A Landau-level droplet of ten bosons at L = 24 with V₀ and V₂ repulsion: bounds from smaller clusters

Ten bosons in the plane are restricted to one Landau level, with orbitals of angular momentum 0, 1, 2, … and total angular momentum L = 24, which leaves 1,204 states. A pair of relative angular momentum m (even) has the energy V_m = 1 at m = 0, 0.25 at m = 2 and 0 beyond. Bound the least interaction energy E.

Bounds are rounded outwards (lower ones down, upper ones up), the certificate's constant down, and the first term of each S(x) up. Gaps come from the printed numbers.

The energy is Σ V_m n_m, where n_m ≥ 0 is the mean number of pairs with that m, so conditions on the n_m bound it from below. The m of the 45 pairs sum to 10/2 times the part of L that isn't in the centre of mass, so Σ m n_m ≤ 10·24/2 = 120, a mean m ≤ 8/3. The optimum, on the convex hull of V_m, is n₂ = 30 and n₄ = 15, with V₂ = 0.25 and V₄ = 0, so E ≥ 30·0.25 + 15·0 → 7.50.

The guiding-centre structure factor at wave number √x is a mean square. Averaged over directions, that says S(x) = 5 exp(x/2) + Σ n_m L_m(x) ≥ 0, with Laguerre's L_m. With the first term rounded up, that optimum has S(1.2) ≈ 9.12 + 30·(−0.680) + 15·(−0.546) ≈ −19.5. Imposing it at 19 points up to x = 5 gives 13.36, at n₀ ≈ 11.73, n₂ ≈ 6.55 and n₄ ≈ 26.73 (rounded afterwards). The rounded certificate is V_m ≥ 0.6355 − 0.102 m + 0.364 L_m(1) for m = 0, 2, …, 24, so E ≥ 45·0.6355 − 0.102·120 − 0.364·8.25 ≥ 13.35. The unrounded certificate, which isn't printed, proves the stronger 13.36.

Clusters give another bound. Let e_k(M) be the least energy of k particles with angular momentum M. Any k of the ten have the same energy per pair as the whole, and a mean internal M ≤ 24(k − 1)/9, so the lower convex hull of e_k over all M ≤ 24 bounds that energy. Only M near the mean are listed, but the hull also takes in the others, bounded by diagonalization or by the hull for k − 1.
k = 3, mean M ≤ 16/3: for M = 1 to 10, e₃ ≥ 3, 1.875, 1.3125, 1.3125, 1.0312, 0.4367, 0.4367, 0.4367, 0.104, 0.104. The one internal state at M = 3 has (3 V₀ + 9 V₂)/4. The hull rests on M = 3 and 6, so E ≥ (45/3)·[(2/9)·1.3125 + (7/9)·0.4367] ≥ 9.46.
k = 4, mean M ≤ 8: for M = 3 to 13, e₄ ≥ 3.75, 3, 2.9999, 2.2544, 1.9634, 1.4992, 1.4992, 1.3374, 1.2093, 0.6725, 0.6725. The hull rests on M = 8, so E ≥ (45/6)·1.4992 ≥ 11.24.
k = 5, mean M ≤ 32/3: for M = 6 to 15, e₅ ≥ 5.0993, 4.6021, 3.8072, 3.5445, 2.9793, 2.9793, 2.5321, 2.2761, 2.1736, 1.7794. The hull rests on M = 10 and 15, so E ≥ (45/10)·[(13/15)·2.9793 + (2/15)·1.7794] ≥ 12.68.
k = 6, mean M ≤ 40/3: for M = 9 to 18, e₆ ≥ 6.527, 5.9155, 5.625, 4.869, 4.869, 4.4021, 3.9824, 3.681, 3.6327, 3.2247. The hull rests on M = 12 and 16, so E ≥ (45/15)·[(2/3)·4.869 + (1/3)·3.681] ≥ 13.41.
k = 7, mean M ≤ 16: for M = 11 to 21, e₇ ≥ 9.2081, 8.4173, 8.059, 7.2213, 7.097, 6.8108, 6.3163, 5.7825, 5.5074, 5.3813, 4.9718. The hull rests on M = 14 and 18, so E ≥ (45/21)·[(1/2)·7.2213 + (1/2)·5.7825] ≥ 13.93.
k = 8, mean M ≤ 56/3: for M = 14 to 23, e₈ ≥ 11.3436, 10.9723, 10.0051, 10.0051, 9.3965, 8.9121, 8.43, 8.0412, 7.7274, 7.5731. The hull rests on M = 16 and 20, so E ≥ (45/28)·[(1/3)·10.0051 + (2/3)·8.43] ≥ 14.39.

From above, the best single configuration, in the orbitals 2⁹ 6¹ (exponents are occupations), has n₀, n₂, …, n₁₄ ≈ 15.47, 10.13, 16.31, 1.13, 1.97, 0, 0, 0 and, from all its unrounded n_m, E ≤ 18.00. Diagonalization gives 11.26, 14.55, 14.26, 2.94, 1.81, 0.16, 0.01, 4×10⁻⁵ and E ≤ 14.90.
bound | largest matrix | E ≥ | gap/14.90 | time
pairs | 1 | 7.50 | 50% | –
pairs and S(x) | 1 | 13.36 | 10% | 5 ms
k = 3 | 14 | 9.46 | 37% | 10 ms
k = 4 | 39 | 11.24 | 25% | 10 ms
k = 5 | 255 | 12.68 | 15% | 50 ms
k = 6 | 532 | 13.41 | 10% | 0.2 s
k = 7 | 436 | 13.93 | 6.5% | 90 ms
k = 8 | 919 | 14.39 | 3.4% | 0.7 s

For L = 21 to 26, the best of these methods, rerun at each L, put E in [15.86, 16.89], [15.37, 16.31], [14.88, 15.60], [14.39, 14.90], [13.89, 14.47], [13.40, 14.06].